Intensity-dependent Rabi model with a Kerr term: can a converged truncation be trusted?

A doublet (σz = ±1, σ₊ = σ₋† = |↑⟩⟨↓|) couples to an untruncated oscillator a. In units of a's quantum,
H = a†a + 4σz + 0.0002a†²a² + 0.51(a√(a†a) + √(a†a)a†)(σ₊ + σ₋).
Among the states that H connects to |0,↓⟩ (no quanta), the lowest level seems to settle when a few are kept. Is that plateau the sector's ground energy?

Bounds are rounded outwards (lower ones down, upper ones up). Gaps and percentages come from the printed numbers, and the percentage for the plateau is rounded up.

a√(a†a)σ₊ annihilates |0,↓⟩, and √(a†a)a†σ₊ and √(a†a)a†σ₋ alternately generate |0,↓⟩, |1,↑⟩, |2,↓⟩, |3,↑⟩, |4,↓⟩, …. In this chain d(n) = ⟨n|H|n⟩ and β(n) = ⟨n−1|H|n⟩², counting sites from 0.
|2j,↓⟩: d(2j) = 2j − 4 + 0.0002(2j)(2j−1) = 0.0008j² + 1.9996j − 4, β(2j) = 0.2601(2j)².
|2j+1,↑⟩: d(2j+1) = (2j+1) + 4 + 0.0002(2j+1)(2j) = 0.0008j² + 2.0004j + 5, β(2j+1) = 0.2601(2j+1)².
Thus d = −4, 5, −1.9996, 7.0012, 0.0024, 9.004, 2.006, 11.0084, … and β = 0, 0.2601, 1.0404, 2.3409, 4.1616, 6.5025, 9.3636, 12.7449, ….

Cut after sites 1, 2, 3, 4, 6 and 8, the chain gives the upper bounds −4.02880779, −4.03053441, −4.03074914, −4.03077437, −4.03077906 and −4.03077921.

Further along, a flat wave of alternating sign has about this energy:
n | (d(n) + d(n+1))/2 | β(n+1) | β(n+2) | mean d minus both √β
2 | 2.5008 | 2.3409 | 4.1616 | −1.07
4 | 4.5032 | 6.5025 | 9.3636 | −1.11
10 | 10.52 | 31.4721 | 37.4544 | −1.21
20 | 20.58 | 114.7041 | 125.8884 | −1.35
40 | 40.82 | 437.2281 | 458.8164 | −1.51
100 | 102.5 | 2653.2801 | 2706.0804 | −1.03
200 | 208.5 | 10508.3001 | 10613.1204 | 2.97
400 | 432.5 | 41824.3401 | 42033.2004 | 23.0

For any weight q > 0, a link can lower the energy by at most qψ(n)² + (β/q)ψ(n−1)², by a completed square. So H ≥ diag R, with R(n) = d(n) − q(n) − β(n+1)/q(n+1) and q(0) = 0. The weights q(2j) = 0.5(2j) and q(2j+1) = 0.51(2j+1) give
R(2j) = 0.0008j² + 1.9996j − 4 − 0.5(2j) − 0.51(2j+1) = 0.0008j² − 0.0204j − 4.51,
R(2j+1) = 0.0008j² + 2.0004j + 5 − 0.51(2j+1) − 0.5202(2j+2) = 0.0008j² − 0.06j + 3.4496.
So the lowest energy is E ≥ R(26) = −4.64.

Now keep up to 81 sites exact. Positive Schur pivots on those sites prove each lower bound. With S = d(0) − E ≈ 0.0308:
last site kept | lower (pivots) | upper (chain cut there) | gap/S | time
10 | −4.64 (tail) | −4.03 | 20 | 5 ms
19 | −4.64 (tail) | −4.03 | 20 | 4 ms
32 | −4.63 (tail) | −4.03 | 19 | 9 ms
47 | −4.54 (tail) | −4.03 | 17 | 8 ms
63 | −4.35 (tail) | −4.03 | 10 | 10 ms
80 | −4.0307792261 | −4.0307792260 | 3.2e-9 | 10 ms
(tail): set by the least R further out.

So the plateau is the lowest level, to within 0.00006% of S. The last trial state peaks on site 0, |0,↓⟩, with ⟨a†a⟩ ≈ 0.00610 and ⟨σz⟩ ≈ −0.993 (uncertified). The first bound is short by 1978% of S.